Density-matrix bounds for H₂GeBH as the orbital space grows

The model geometry is Cs, with these bond lengths in Å: B–Ge 1.90; B–H1 1.19; Ge–H2, Ge–H3 1.53. Angles: H2–Ge–B 115°, H1–B–Ge 159°. Dihedral: H2–Ge–B–H1 114°. H(M) is the Coulomb Hamiltonian of 10 electrons in the 5 highest filled orbitals of restricted Hartree–Fock/def2-SVP and the first M − 5 of their MP2 natural virtual orbitals, with 15 inner orbitals (11 a′, 4 a″) kept full. This finite model is defined by its integrals in double precision, and its lower bounds say nothing about the continuum.

Orbitals (Cs labels; main atomic weights):
1 (a′): σ(B–Ge, Ge–H); Ge 4s 44%, B 2s 26%
2 (a′): σ(B–H1); H1 1s 34%, B 2p 21%, B 2s 20%
3 (a″): σ(Ge–H); H2/H3 1s 56%, Ge 4p 42%
4 (a′): σ(B–Ge); Ge 4p 34%, B 2p 31%, H2/H3 1s 21%
5 (a′): π(B–Ge); Ge 4p 52%, B 2p 40%
6 (a′): π*(B–Ge); B 2p 53%, Ge 4p 35%
7 (a′): σ*(B–Ge); Ge 4s 28%, B 2s 24%, Ge 4p 22%, non-valence 10%
8 (a″): mixed; B 2p 41%, H2/H3 1s 25%, non-valence 10%
9 (a′): σ*(B–Ge, Ge–H); Ge 4p 38%, H2/H3 1s 32%
10 (a′): σ*(B–H1); H1 1s 37%, B 2s 20%, B 2p 17%, non-valence 16%
11 (a″): mixed; B 2p 29%, Ge 4p 24%, non-valence 34%

E(M) is its lowest singlet eigenvalue, in millihartree (mEh) from the Hartree–Fock determinant Φ, at −2101.3934 hartree. How tight are the lower bounds at M = 6, 7, 8, 9, 10 and 11, and does a bound for one space hold in the next?

Energy bounds are rounded outwards (lower ones down, upper ones up), and the tabulated MP2, CCSD and CCSD(T) energies towards E. The gaps and percentages that follow come from the printed numbers, and are rounded up where marked ≤.

⟨H⟩ is linear in the one- and two-electron density matrices (the moments), so its minimum under conditions that every state obeys is a lower bound, here certified in interval arithmetic. The minimizing moments are called the optimum. With annihilators a, occupations n = a†a and their total N, ⟨B†B⟩ ≥ 0 for any linear combination B of monomials aa (D), a†a† (Q) or a†a (G). For aaa (T1) or a†aa (T2), the three-electron terms cancel in ⟨B†B + BB†⟩ ≥ 0. The moments are spin-invariant, and obey the sum rules ⟨X(N − 10)⟩ = ⟨XS_z⟩ = 0 for X = 1 or a†a.

The MP2 occupations of orbitals 6 to 11 are 0.053, 0.021, 0.019, 0.014, 0.011, 0.011. Full CI gives the trial states Ψ, which are numerically exact.
M | determinants | totally symmetric singlet functions | distinct moments | E ≤
6 | C(6,5)² = 36 | 16 | 237 | −26.6800
7 | C(7,5)² = 441 | 126 | 437 | −43.0498
8 | C(8,5)² = 3,136 | 616 | 616 | −54.7824
9 | C(9,5)² = 15,876 | 2,744 | 990 | −69.412
10 | C(10,5)² = 63,504 | 9,996 | 1,526 | −84.72
11 | C(11,5)² = 213,444 | 30,744 | 2,041 | −96.84

Lower bounds, each with its gap over the correlation energy −E(M) and its seconds (– was not run):
M | DQ | DQG | DQG+T1 | DQG+T1+T2
6 | −26.6801 (≤ 0.00038%, 0.03) | −26.6801 (≤ 0.00038%, 0.06) | −26.6801 (≤ 0.00038%, 0.1) | −26.6801 (≤ 0.00038%, 0.6)
7 | −107.0 (149%, 0.1) | −44.637 (3.7%, 0.2) | −44.024 (2.3%, 0.4) | −43.0712 (0.050%, 3.1)
8 | −189.6 (246%, 0.2) | −63.43 (16%, 0.4) | −58.67 (7.1%, 0.9) | −54.9800 (0.36%, 6.0)
9 | −316 (355%, 0.6) | −88.36 (27%, 1.1) | −76.22 (9.8%, 2.4) | −69.844 (0.62%, 21)
10 | −1062 (1154%, 1.9) | −114.8 (36%, 2.1) | −95.20 (12%, 4.7) | –
11 | −1342 (1286%, 2.6) | −134.6 (39%, 3.6) | −111.54 (15%, 9.5) | –
At M = 6 there are only two holes, for which Q is exact.

At M = 7 (moments are uncertified), the DQG optimum violates T1, for example on orbitals 1 [σ(B–Ge, Ge–H)], 4 [σ(B–Ge)], 5 [π(B–Ge)], 6 [π*(B–Ge)] and 7 [σ*(B–Ge)]. Take B₁ = a₇↓a₇↑a₁↑, B₂ = a₇↑a₆↑a₅↓ and B₃ = a₇↓a₇↑a₄↑ (braces are anticommutators).
rounded mean of | Ψ | DQG
{B₁†, B₁} = n₁↑n₇↑n₇↓ + (1−n₁↑)(1−n₇↑)(1−n₇↓) = 1 − n₁↑ − n₇↑ − n₇↓ + n₁↑n₇↑ + n₁↑n₇↓ + n₇↑n₇↓ | 0.00435 | 0.00460
{B₂†, B₂} = n₅↓n₆↑n₇↑ + (1−n₅↓)(1−n₆↑)(1−n₇↑) | 0.00305 | 0.00261
{B₃†, B₃} = n₄↑n₇↑n₇↓ + (1−n₄↑)(1−n₇↑)(1−n₇↓) | 0.00281 | 0.00242
{B₁†, B₂} = −[n₇↑ + (1−n₇↑)]a†₁↑a†₇↓a₆↑a₅↓ = −a†₁↑a†₇↓a₆↑a₅↓ | −0.00030 | −0.00052
{B₁†, B₃} = [n₇↑n₇↓ − (1−n₇↑)(1−n₇↓)]a†₁↑a₄↑ = −(1 − n₇↑ − n₇↓)a†₁↑a₄↑ | 0.00135 | 0.00206
{B₂†, B₃} = −[n₇↑ + (1−n₇↑)]a†₅↓a†₆↑a₇↓a₄↑ = −a†₅↓a†₆↑a₇↓a₄↑ | 0.00156 | 0.00224
For B = B₁ + 2B₂ − 2B₃, the last column gives ⟨B†B + BB†⟩ = 0.00460 + 4×0.00261 + 4×0.00242 − 4×0.00052 − 4×0.00206 − 8×0.00224 = −0.00352, against 0.00871 in Ψ. Alone, this 3×3 block gives E ≥ −44.631, closing 0.4% of the gap.

At M = 7, the DQG optimum violates T2, for example on orbitals 1 [σ(B–Ge, Ge–H)], 4 [σ(B–Ge)], 5 [π(B–Ge)], 6 [π*(B–Ge)] and 7 [σ*(B–Ge)]. Take B₁ = a†₆↓a₇↑a₁↑, B₂ = a†₄↓a₅↑a₄↑ and B₃ = a†₆↓a₇↑a₄↑, with {B₁†, B₂} = 0.
rounded mean of | Ψ | DQG
{B₁†, B₁} = n₁↑(1−n₆↓)n₇↑ + (1−n₁↑)n₆↓(1−n₇↑) = n₆↓ − n₁↑n₆↓ + n₁↑n₇↑ − n₆↓n₇↑ | 0.0052 | 0.0040
{B₂†, B₂} = n₄↑(1−n₄↓)n₅↑ + (1−n₄↑)n₄↓(1−n₅↑) | 0.0034 | 0.0035
{B₃†, B₃} = n₄↑(1−n₆↓)n₇↑ + (1−n₄↑)n₆↓(1−n₇↑) | 0.0027 | 0.0012
{B₁†, B₃} = [(1−n₆↓)n₇↑ − n₆↓(1−n₇↑)]a†₁↑a₄↑ = −(n₆↓ − n₇↑)a†₁↑a₄↑ | 0.0015 | 0.0016
{B₂†, B₃} = [n₄↑ + (1−n₄↑)]a†₅↑a†₆↓a₇↑a₄↓ = a†₅↑a†₆↓a₇↑a₄↓ | −0.0016 | −0.0022
For B = B₁ − B₂ − 2B₃, the last column gives ⟨B†B + BB†⟩ = 0.0040 + 0.0035 + 4×0.0012 − 4×0.0016 − 4×0.0022 = −0.0029, against 0.0070 in Ψ. Alone, this 3×3 block gives E ≥ −44.627, closing 0.6% of the gap.

At M = 8, the DQG optimum violates T1, for example on orbitals 1 [σ(B–Ge, Ge–H)], 4 [σ(B–Ge)], 7 [σ*(B–Ge)] and 8 [mixed]. Take B₁ = a₈↓a₈↑a₇↑, B₂ = a₇↑a₄↓a₄↑ and B₃ = a₇↑a₄↑a₁↓.
rounded mean of | Ψ | DQG
{B₁†, B₁} = n₇↑n₈↑n₈↓ + (1−n₇↑)(1−n₈↑)(1−n₈↓) = 1 − n₇↑ − n₈↑ − n₈↓ + n₇↑n₈↑ + n₇↑n₈↓ + n₈↑n₈↓ | 0.9779 | 0.9849
{B₂†, B₂} = n₄↑n₄↓n₇↑ + (1−n₄↑)(1−n₄↓)(1−n₇↑) | 0.0068 | 0.0047
{B₃†, B₃} = n₁↓n₄↑n₇↑ + (1−n₁↓)(1−n₄↑)(1−n₇↑) | 0.0038 | 0.0014
{B₁†, B₂} = [n₇↑ + (1−n₇↑)]a†₈↑a†₈↓a₄↓a₄↑ = a†₈↑a†₈↓a₄↓a₄↑ | −0.0510 | −0.0646
{B₁†, B₃} = [n₇↑ + (1−n₇↑)]a†₈↑a†₈↓a₄↑a₁↓ = a†₈↑a†₈↓a₄↑a₁↓ | −0.0222 | −0.0366
{B₂†, B₃} = −[n₄↑n₇↑ − (1−n₄↑)(1−n₇↑)]a†₄↓a₁↓ = (1 − n₄↑ − n₇↑)a†₄↓a₁↓ | 0.0005 | −0.0002
For B = B₁ + 7B₂ + 8B₃, the last column gives ⟨B†B + BB†⟩ = 0.9849 + 49×0.0047 + 64×0.0014 − 14×0.0646 − 16×0.0366 − 112×0.0002 = −0.2076, against 0.5411 in Ψ. Alone, this 3×3 block gives E ≥ −63.32, closing 1.3% of the gap.

At M = 8, the DQG optimum violates T2, for example on orbitals 4 [σ(B–Ge)], 5 [π(B–Ge)], 6 [π*(B–Ge)] and 7 [σ*(B–Ge)]. Take B₁ = a†₅↓a₇↓a₅↑ and B₂ = a†₄↑a₆↑a₅↑.
rounded mean of | Ψ | DQG
{B₁†, B₁} = n₅↑(1−n₅↓)n₇↓ + (1−n₅↑)n₅↓(1−n₇↓) = n₅↓ − n₅↑n₅↓ + n₅↑n₇↓ − n₅↓n₇↓ | 0.0058 | 0.0056
{B₂†, B₂} = (1−n₄↑)n₅↑n₆↑ + n₄↑(1−n₅↑)(1−n₆↑) | 0.0029 | 0.0004
{B₁†, B₂} = −[n₅↑ + (1−n₅↑)]a†₄↑a†₇↓a₆↑a₅↓ = −a†₄↑a†₇↓a₆↑a₅↓ | 0.0016 | 0.0032
In the last column the cross term's size exceeds the Cauchy–Schwarz limit √(0.0056×0.0004) = 0.0015. For B = B₁ − 2B₂, ⟨B†B + BB†⟩ = 0.0056 + 4×0.0004 − 4×0.0032 = −0.0056, against 0.0110 in Ψ. Alone, this 2×2 block gives E ≥ −63.40, closing 0.3% of the gap.

The best bounds enclose the fall in E at each step. The last two columns name the first trial state that lies below the smaller space's lower bound.
step | at least | at most | undercuts DQG | undercuts DQ
6 → 7 | −26.6801 − (−43.0498) = 16.3697 | −26.6800 − (−43.0712) = 16.3912 | M = 7 | M = 7
7 → 8 | −43.0712 − (−54.7824) = 11.7112 | −43.0498 − (−54.9800) = 11.9302 | M = 8 | none here
8 → 9 | −54.9800 − (−69.412) = 14.432 | −54.7824 − (−69.844) = 15.0616 | M = 9 | none here
9 → 10 | −69.844 − (−84.72) = 14.876 | −69.412 − (−95.20) = 25.788 | M = 11 | none here
10 → 11 | −95.20 − (−96.84) = 1.64 | −84.72 − (−111.54) = 26.82 | none here | none here
So a bound does not carry over: the best one for M = 6, 7, 8, 9 or 10 is provably false in the next space.

Floating-point approximations, and the side of E(M) on which the bounds put them:
M | MP2 | CCSD | CCSD(T)
6 | −14.2 above | −26.6800 undecided | −26.6800 undecided
7 | −29.7 above | −42.72 above | −42.898 above
8 | −38.9 above | −54.13 above | −54.58 above
9 | −49.0 above | −68.29 above | −69.07 above
10 | −60.1 above | −83.26 above | −84.28 above
11 | −70.0 above | −94.90 above | −96.26 above
With all 41 virtual orbitals, MP2 gives −171.7.